A one-dimensional mixture of four Bose gases and one Fermi gas with contact repulsion

Spinless particles fill an infinite line, with ħ = 1, total density 1 and pair potentials λc δ(x − x′). We bound the ground-state energy per particle, E, at λ = 0.02, 0.1, 0.5 and 10.

Species | Density | Mass | c with A | c with B | c with C | c with D | c with E
A (boson) | 0.3 | 1 | 8 | 4 | 0 | 2 | 5
B (boson) | 0.1 | 4 | 4 | 8 | 4 | 1 | 2
C (boson) | 0.1 | 4 | 0 | 4 | 5 | 2 | 2
D (boson) | 0.1 | 5 | 2 | 1 | 2 | 4 | 4
E (fermion) | 0.4 | 1 | 5 | 2 | 2 | 4 | –

Bounds on E and e(γ) are rounded outwards (lower ones down, upper ones up). Gaps come from the printed numbers.

A Lieb–Liniger gas of density n, inverse mass μ and coupling g has the energy density μn³e(γ)/2, with γ = g/(μn). Here e rises from γ at weak coupling to π²/3, and is enclosed from its integral equation, at the unrounded γ. The lowest state of any symmetry is bosonic, so this is a lower bound for any set of species that share μ and g. Split H into such pieces, where the μ's of those that hold a species add to at most its 1/mass, and the g's of those that hold a pair to at most its λc. The pieces' energies add to a lower bound. Like fermions never meet, so their coupling counts as ∞.

λ | Piece | n | μ | g | γ | e(γ) ≥ | Energy
0.02 | ABDE | 0.9 | 0.013 | 0.02 | 1.71 | 0.9447 | 0.00448
0.02 | ABE | 0.8 | 0.011 | 0.02 | 2.27 | 1.141 | 0.00321
0.02 | ADE | 0.8 | 0.011 | 0.02 | 2.27 | 1.141 | 0.00321
0.02 | CDE | 0.6 | 0.013 | 0.04 | 5.13 | 1.789 | 0.00251
0.02 | AB | 0.4 | 0.15 | 0.04 | 0.667 | 0.4640 | 0.00223
0.02 | AE | 0.7 | 0.017 | 0.04 | 3.36 | 1.442 | 0.00420
0.02 | BC | 0.2 | 0.076 | 0.0592 | 3.89 | 1.562 | 0.00047
0.02 | A | 0.3 | 0.798 | 0.02 | 0.0835 | 0.07374 | 0.00079
0.02 | C | 0.1 | 0.161 | 0.0008 | 0.0497 | 0.04514 | 4×10⁻⁶
0.02 | E | 0.4 | 0.935 | ∞ | ∞ | 3.289 | 0.09841
So E ≥ 0.1195. Unused coupling: BB 0.0208, BC 0.0208.
0.1 | ABDE | 0.9 | 0.059 | 0.1 | 1.88 | 1.009 | 0.0217
0.1 | ABE | 0.8 | 0.05 | 0.1 | 2.50 | 1.211 | 0.0155
0.1 | ADE | 0.8 | 0.054 | 0.1 | 2.31 | 1.154 | 0.0160
0.1 | CDE | 0.6 | 0.063 | 0.2 | 5.29 | 1.815 | 0.0123
0.1 | AB | 0.4 | 0.141 | 0.15 | 2.66 | 1.258 | 0.0057
0.1 | AE | 0.7 | 0.087 | 0.2 | 3.28 | 1.423 | 0.0212
0.1 | A | 0.3 | 0.609 | 0.15 | 0.821 | 0.5482 | 0.0045
0.1 | C | 0.1 | 0.187 | 0.3 | 16.0 | 2.609 | 0.0002
0.1 | E | 0.4 | 0.687 | ∞ | ∞ | 3.289 | 0.0723
So E ≥ 0.169. Unused coupling: AB 0.05, BB 0.45, BC 0.4.
0.5 | ABDE | 0.9 | 0.11 | 0.5 | 5.05 | 1.777 | 0.0712
0.5 | ABE | 0.8 | 0.138 | 0.5 | 4.53 | 1.686 | 0.0596
0.5 | ADE | 0.8 | 0.0876 | 0.37 | 5.28 | 1.813 | 0.0407
0.5 | AE | 0.7 | 0.4 | 1.13 | 4.04 | 1.591 | 0.1091
0.5 | CE | 0.5 | 0.18 | 1 | 11.1 | 2.383 | 0.0268
0.5 | A | 0.3 | 0.2644 | 1.5 | 18.9 | 2.696 | 0.0096
0.5 | B | 0.1 | 0.002 | 3 | 15000 | 3.288 | 3×10⁻⁶
0.5 | C | 0.1 | 0.07 | 1.5 | 214 | 3.229 | 0.0001
0.5 | D | 0.1 | 0.0024 | 1.13 | 4710 | 3.287 | 4×10⁻⁶
0.5 | E | 0.4 | 0.0844 | ∞ | ∞ | 3.289 | 0.0089
So E ≥ 0.326. Unused coupling: AB 1, AD 0.13, BC 2, CD 1, DE 1.13.
10 | ABDE | 0.9 | 0.2 | 10 | 55.6 | 3.065 | 0.2234
10 | ABE | 0.8 | 0.05 | 3.3 | 82.5 | 3.136 | 0.0401
10 | AE | 0.7 | 0.75 | 36.7 | 69.9 | 3.109 | 0.3999
10 | C | 0.1 | 0.25 | 50 | 2000 | 3.283 | 0.0004
So E ≥ 0.663. Unused coupling: AA 30, AB 26.7, AD 10, BB 66.7, BC 40, BE 6.7, CD 20, CE 20, DD 30, DE 30.

From above, a group of species shares one Lieb–Liniger wavefunction, with μ averaged over its particles and g over its pairs. Groups that overlap are independent, and add the mean field λc n n′ for each two of their species. Separate domains divide the line; n is then the density inside one, and its energy is weighted by its share.

λ | Group | Domain (share) | n | μ | g | γ | e(γ) ≤ | Energy
0.02 | A | 1 (1) | 0.3 | 1 | 0.16 | 0.533 | 0.3863 | 0.00522
0.02 | BC | 1 (1) | 0.2 | 0.25 | 0.105 | 2.10 | 1.085 | 0.00109
0.02 | D | 1 (1) | 0.1 | 0.2 | 0.08 | 4.00 | 1.585 | 0.00016
0.02 | E | 1 (1) | 0.4 | 1 | ∞ | ∞ | 3.290 | 0.10528
Mean field adds 0.02260, so E ≤ 0.1344.
0.1 | AB | 1 (1) | 0.4 | 13/16 | 0.65 | 2.00 | 1.051 | 0.0273
0.1 | CD | 1 (1) | 0.2 | 0.225 | 0.325 | 7.22 | 2.068 | 0.0019
0.1 | E | 1 (1) | 0.4 | 1 | ∞ | ∞ | 3.290 | 0.1053
Mean field adds 0.1030, so E ≤ 0.238.
0.5 | A | 1 (0.38) | 15/19 | 1 | 4 | 5.07 | 1.780 | 0.1664
0.5 | CD | 1 (0.38) | 10/19 | 0.225 | 1.625 | 13.7 | 2.520 | 0.0157
0.5 | B | 2 (0.62) | 5/31 | 0.25 | 4 | 99.2 | 3.162 | 0.0010
0.5 | E | 2 (0.62) | 20/31 | 1 | ∞ | ∞ | 3.290 | 0.2739
Mean field adds 0.1435, so E ≤ 0.601.
10 | A | 1 (0.36) | 5/6 | 1 | 80 | 96.0 | 3.158 | 0.3290
10 | C | 1 (0.36) | 5/18 | 0.25 | 50 | 720 | 3.272 | 0.0032
10 | BD | 2 (0.15) | 4/3 | 0.225 | 35 | 117 | 3.180 | 0.1272
10 | E | 3 (0.49) | 40/49 | 1 | ∞ | ∞ | 3.290 | 0.4385
So E ≤ 0.898.

Method | λ = 0.02 | λ = 0.1 | λ = 0.5 | λ = 10
E ≥, pieces of one species (0.05 s per λ) | 0.1110 | 0.123 | 0.140 | 0.150
E ≥, pieces of up to two species (0.2 s) | 0.1164 | 0.154 | 0.289 | 0.538
E ≥, pieces of up to three species (0.3 s) | 0.1193 | 0.168 | 0.322 | 0.650
E ≥, pieces of up to four species (0.3 s) | 0.1195 | 0.169 | 0.326 | 0.663
E ≥, pieces of up to five species (0.3 s) | 0.1195 | 0.169 | 0.326 | 0.663
E ≤, all independent | 0.1345 | 0.241 | 0.726 | 11.851
E ≤, one group | 1.2666 | 1.267 | 1.267 | 1.267
E ≤, all apart | 0.2688 | 0.481 | 0.819 | 1.117
E ≤, best grouping | 0.1344 | 0.238 | 0.601 | 0.898
best gap/upper bound | 11% | 29% | 46% | 26%